Counting the levels of a spiked oscillator

In the continuum in three dimensions, H = −∇² + V(r) (ħ = 1, mass ½), with V(r) = r² + 100/√r. For E = 71 and 69, limit the number N(ℓ) of levels below E with angular momentum ℓ, and the total Σ(2ℓ + 1)N(ℓ).

Limits and their constants are rounded outwards to the digits shown (lower ones down, upper ones up), before being turned into whole counts. The tables' limits and the percentages come from the printed numbers.

In t = ln r, N(ℓ) counts the levels of −d²/dt² − q below −λ², where λ = ℓ + ½ and q = r²(E − V). At E = 71, q = −100r^(3/2) + 71r² − r⁴, which peaks at r ≈ 4.1 and vanishes at 2.32 and 5.22. As q ≤ 80.79 ≤ 9.5², only ℓ ≤ 8 can count (Hardy). Each nodal interval needs its own share of ∫q₊^p dt, where q₊ = max(q, 0) (Bargmann for p = 1, otherwise Glaser–Martin–Grosse–Thirring):
∫q₊ dt ≈ 38.362, times 1/2, gives N ≤ 19.19/λ
∫q₊² dt ≈ 2363.4, times 3/16, gives N ≤ 443.2/λ³
∫q₊⁴ dt ≈ 1.1305×10⁷, times 945/8192, gives N ≤ 1305000/λ⁷
Solvable wells in t, with y ∝ r^b, give both limits. Morse's c + A(2y − y²) has ⌈(√A − √(λ² − c))/|b| − ½⌉ levels. Pöschl and Teller's c + Ay/(1 + y)² has ⌈(√(A + b²/4) − 2√(λ² − c))/b − ½⌉ levels. A negative count means none. Interval arithmetic proves:
(a) Aimed at ℓ = 0, y = (r/4.1)^(5/2) allows q ≥ −60.5 + 140(2y − y²), so N ≥ ⌈4.232 − 2√(λ² + 60.5)/5⌉.
(b) Aimed at ℓ = 6, y = (r/4)⁸ allows q ≤ 14.43 + 292y/(1 + y)², so N ≤ ⌈1.694 − √(λ² − 14.43)/4⌉ for λ² > 14.43.
(c) Aimed at ℓ = 0, y = (r/3.9)⁸ allows q ≤ 440y/(1 + y)², so N ≤ ⌈2.170 − λ/4⌉.
The table has the three integral limits that depend on λ, which are to be rounded down, and the lettered ones, which are to be rounded up. Then come the range that all the limits prove, and the true N from a validated node count.
ℓ | p=1 | p=2 | p=4 | (a) | (b) | (c) | proved | N
0 | 38.4 | 3550 | 168000000 | 1.11 | none | 2.05 | 2–3 | 2
1 | 12.8 | 132 | 76400 | 1.06 | none | 1.80 | 2 | 2
2 | 7.68 | 28.4 | 2140 | 0.96 | none | 1.55 | 1–2 | 2
3 | 5.49 | 10.4 | 203 | 0.82 | none | 1.30 | 1–2 | 1
4 | 4.27 | 4.87 | 34.93 | 0.63 | 1.10 | 1.05 | 1–2 | 1
5 | 3.49 | 2.67 | 8.58 | 0.42 | 0.70 | 0.80 | 1 | 1
6 | 2.96 | 1.62 | 2.67 | 0.17 | 0.38 | 0.55 | 1 | 1
7 | 2.56 | 1.06 | 0.98 | −0.10 | 0.08 | 0.30 | 0 | 0
8 | 2.26 | 0.73 | 0.41 | −0.38 | −0.20 | 0.05 | 0 | 0
The total, 58, is bracketed by 2 + 6 + 5 + 7 + 9 + 11 + 13 = 53 and 3 + 6 + 10 + 14 + 18 + 11 + 13 = 75. For ℓ ≤ 8, Bargmann alone allows 303, and all the integrals 215. Numerically, as λ rises from ½, N drops at λ ≈ 2.63 and 7.29. These have Σλ ≈ 9.92 and Σλ³ ≈ 405.6, which are 52% and 92% of their Lieb–Thirring limits, 19.19 and 443.2.

At E = 69, q = −100r^(3/2) + 69r² − r⁴, which peaks at r ≈ 4.0 and vanishes at 2.57 and 4.86. As q ≤ 48.09 ≤ 7.5², only ℓ ≤ 6 can count. The integrals are about 18.839, 701.32 and 1202000, so N ≤ 9.420/λ, 131.5/λ³ and 138700/λ⁷.
(a) Aimed at ℓ = 0, y = (r/4)³ allows q ≥ −45.45 + 93(2y − y²), so N ≥ ⌈2.714 − √(λ² + 45.45)/3⌉.
(b) Aimed at ℓ = 4, y = (r/3.9)⁸ allows q ≤ 2.73 + 188y/(1 + y)², so N ≤ ⌈1.286 − √(λ² − 2.73)/4⌉ for λ² > 2.73.
(c) Aimed at ℓ = 0, y = (r/3.7)¹² allows q ≤ 440y/(1 + y)², so N ≤ ⌈1.319 − λ/6⌉.
ℓ | p=1 | p=2 | p=4 | (a) | (b) | (c) | proved | N
0 | 18.9 | 1060 | 17800000 | 0.46 | none | 1.24 | 1–2 | 1
1 | 6.28 | 38.97 | 8120 | 0.41 | none | 1.07 | 1–2 | 1
2 | 3.77 | 8.42 | 228 | 0.31 | 0.82 | 0.91 | 1 | 1
3 | 2.70 | 3.07 | 21.6 | 0.18 | 0.52 | 0.74 | 1 | 1
4 | 2.10 | 1.45 | 3.72 | 0.01 | 0.24 | 0.57 | 1 | 1
5 | 1.72 | 0.80 | 0.92 | −0.19 | −0.02 | 0.41 | 0 | 0
6 | 1.45 | 0.48 | 0.29 | −0.41 | −0.28 | 0.24 | 0 | 0
The total, 25, is bracketed by 1 + 3 + 5 + 7 + 9 = 25 and 2 + 6 + 5 + 7 + 9 = 29.